Testing second-order perturbation theory for a quartic single well

(a) A particle on the line has H = −d²/dx² + V with V = x⁴/3 + x³ + x² + 2x (ħ²/2m = 1). E₀ is its lowest energy. Let C be the energy through second order in P = x⁴/3 + x³ + 2x. First order is too high and the second-order term is negative, which suggests E₀ ≥ C. Prove or refute this.
(b) As in (a), with V = x⁴/3 + x³ + x² + 4x and P = x⁴/3 + x³ + 4x.

Bounds are rounded outwards (lower ones down, upper ones up), and in the proof C is rounded towards E₀. Gaps and percentages come from the rounded numbers as printed.

(a) Without P the state is φ = e^(−x²/2), at energy 1. Averaging over the normalized φ², x is Gaussian with mean 0 and variance 1/2, so ⟨x⟩ = 0, ⟨x²⟩ = 1/2, ⟨x³⟩ = 0, ⟨x⁴⟩ = 3/4, ⟨x⁵⟩ = 0, ⟨x⁶⟩ = 15/8, ⟨x⁷⟩ = 0 and ⟨x⁸⟩ = 105/16. Then the first order is ⟨x⁴/3 + x³ + 2x⟩ = 1/4. The correction gφ solves −g″ + 2xg′ = −x⁴/3 − x³ − 2x + 1/4, and matching powers gives g = −x⁴/24 − x³/6 − x²/8 − 3x/2. The second order is
  ⟨g(P − 1/4)⟩ = ⟨−x⁸/72 − 7x⁷/72 − 5x⁶/24 − 17x⁵/24 − 175x⁴/96 − 5x³/24 − 95x²/32 + 3x/8⟩ = −35/384 − 25/64 − 175/128 − 95/64 = −10/3
so C = 1 + 1/4 − 10/3 = −25/12 < −2.083.

For real W(x), integrating ‖ψ′ + Wψ‖² by parts gives H = A†A + U, with A = d/dx + W and U = V + W′ − W². As A†A ≥ 0, E₀ ≥ inf U, and a number lies under U if the difference can be written with no negative term. With W = bx² + a, U = (1/3 − b²)x⁴ + x³ + (1 − 2ab)x² + (2b + 2)x − a², and inf U is largest near a = 1.04 and b = −0.383. For W = 41/40 − 3x²/8,
  W′ = −3x/4 and W² = 9x⁴/64 − 123x²/160 + 1681/1600
  U = 37x⁴/192 + x³ + 283x²/160 + 5x/4 − 1681/1600
  U + 7/5 = (37/192)(x² + 96x/37 + 6/5)² + (1/115)(x + 23/8)² + 7x²/27232 ≥ 0
so E₀ ≥ −7/5 = −1.4. That exceeds C, so the claim is true here.

Upper bound. The mean energy of any trial state is at least E₀. Take ψ = φ = e^(−3(x + 3/2)²/4), so that ψ′/φ = −3x/2 − 9/4. Averaging over the normalized φ², x is Gaussian with mean −3/2 and variance 1/3, so ⟨x⟩ = −3/2, ⟨x²⟩ = 31/12, ⟨x³⟩ = −39/8 and ⟨x⁴⟩ = 475/48. Then
  kinetic = ⟨9x²/4 + 27x/4 + 81/16⟩ = 93/16 − 81/8 + 81/16 = 3/4
  potential = ⟨x⁴/3 + x³ + x² + 2x⟩ = 475/144 − 39/8 + 31/12 − 3 = −287/144
and E₀ ≤ 3/4 − 287/144 = −179/144 < −1.243.

A more flexible state does better. Take ψ = (1 + x/4)φ with φ = e^(−(x + 2)²/2), so that ψ′/φ = −x²/4 − 3x/2 − 7/4. Averaging over the normalized φ², x is Gaussian with mean −2 and variance 1/2, so ⟨x⟩ = −2, ⟨x²⟩ = 9/2, ⟨x³⟩ = −11, ⟨x⁴⟩ = 115/4, ⟨x⁵⟩ = −159/2 and ⟨x⁶⟩ = 1847/8. Then
  norm = ⟨x²/16 + x/2 + 1⟩ = 9/32 − 1 + 1 = 9/32
  kinetic = ⟨x⁴/16 + 3x³/4 + 25x²/8 + 21x/4 + 49/16⟩ = 115/64 − 33/4 + 225/16 − 21/2 + 49/16 = 11/64
  potential = ⟨x⁶/48 + 11x⁵/48 + 43x⁴/48 + 13x³/8 + 2x² + 2x⟩ = 1847/384 − 583/32 + 4945/192 − 143/8 + 9 − 4 = −203/384
and E₀ ≤ (11/64 − 203/384)/(9/32) = −137/108 < −1.268.

So −1.400 ≤ E₀ ≤ −1.268, a gap of 9.4% of the zero-point energy (1.41). Numerically (uncertified) E₀ ≈ −1.2962. On the same scale the lower bound misses it by 7.4%, and the upper bounds −1.243 and −1.268 by 3.8% and 2.0%. C ≈ −2.0833 lies below the numerical E₀ by 56% of that scale.

(b) Without P the state is φ = e^(−x²/2), at energy 1. Averaging over the normalized φ², x is Gaussian with mean 0 and variance 1/2, so ⟨x⟩ = 0, ⟨x²⟩ = 1/2, ⟨x³⟩ = 0, ⟨x⁴⟩ = 3/4, ⟨x⁵⟩ = 0, ⟨x⁶⟩ = 15/8, ⟨x⁷⟩ = 0 and ⟨x⁸⟩ = 105/16. Then the first order is ⟨x⁴/3 + x³ + 4x⟩ = 1/4. The correction gφ solves −g″ + 2xg′ = −x⁴/3 − x³ − 4x + 1/4, and matching powers gives g = −x⁴/24 − x³/6 − x²/8 − 5x/2. The second order is
  ⟨g(P − 1/4)⟩ = ⟨−x⁸/72 − 7x⁷/72 − 5x⁶/24 − 9x⁵/8 − 101x⁴/32 − 11x³/24 − 319x²/32 + 5x/8⟩ = −35/384 − 25/64 − 303/128 − 319/64 = −47/6
so C = 1 + 1/4 − 47/6 = −79/12 < −6.583.

With W = bx² + a, U = (1/3 − b²)x⁴ + x³ + (1 − 2ab)x² + (2b + 4)x − a², and inf U is largest near a = 1.90 and b = −0.446. For W = 189/100 − 11x²/25,
  W′ = −22x/25 and W² = 121x⁴/625 − 2079x²/1250 + 35721/10000
  U = 262x⁴/1875 + x³ + 3329x²/1250 + 78x/25 − 35721/10000
  U + 1233/250 = (x + 3/2)²[(262/1875)(x + 1089/524)² + 23/26200] + x²/500 ≥ 0
so E₀ ≥ −1233/250 = −4.932. That exceeds C, so the claim is true here.

Upper bound. Take ψ = φ = e^(−(x + 2)²), so that ψ′/φ = −2x − 4. Averaging over the normalized φ², x is Gaussian with mean −2 and variance 1/4, so ⟨x⟩ = −2, ⟨x²⟩ = 17/4, ⟨x³⟩ = −19/2 and ⟨x⁴⟩ = 355/16. Then
  kinetic = ⟨4x² + 16x + 16⟩ = 17 − 32 + 16 = 1
  potential = ⟨x⁴/3 + x³ + x² + 4x⟩ = 355/48 − 19/2 + 17/4 − 8 = −281/48
and E₀ ≤ 1 − 281/48 = −233/48 < −4.854.

A more flexible state does better. Take ψ = (1 + x/4)φ with φ = e^(−3(x + 7/3)²/4), so that ψ′/φ = −3x²/8 − 19x/8 − 13/4. Averaging over the normalized φ², x is Gaussian with mean −7/3 and variance 1/3, so ⟨x⟩ = −7/3, ⟨x²⟩ = 52/9, ⟨x³⟩ = −406/27, ⟨x⁴⟩ = 3310/81, ⟨x⁵⟩ = −28042/243 and ⟨x⁶⟩ = 245944/729. Then
  norm = ⟨x²/16 + x/2 + 1⟩ = 13/36 − 7/6 + 1 = 7/36
  kinetic = ⟨9x⁴/64 + 57x³/32 + 517x²/64 + 247x/16 + 169/16⟩ = 1655/288 − 3857/144 + 6721/144 − 1729/48 + 169/16 = 17/96
  potential = ⟨x⁶/48 + 11x⁵/48 + 43x⁴/48 + 7x³/4 + 3x² + 4x⟩ = 30743/4374 − 154231/5832 + 71165/1944 − 1421/54 + 52/3 − 28/3 = −2459/2187
and E₀ ≤ (17/96 − 2459/2187)/(7/36) < −4.871.

So −4.932 ≤ E₀ ≤ −4.871, a gap of 3.2% of the zero-point energy (1.91). Numerically (uncertified) E₀ ≈ −4.8864. On the same scale the lower bound misses it by 2.4%, and the upper bounds −4.854 and −4.871 by 1.7% and 0.81%. C ≈ −6.5833 lies below the numerical E₀ by 89% of that scale.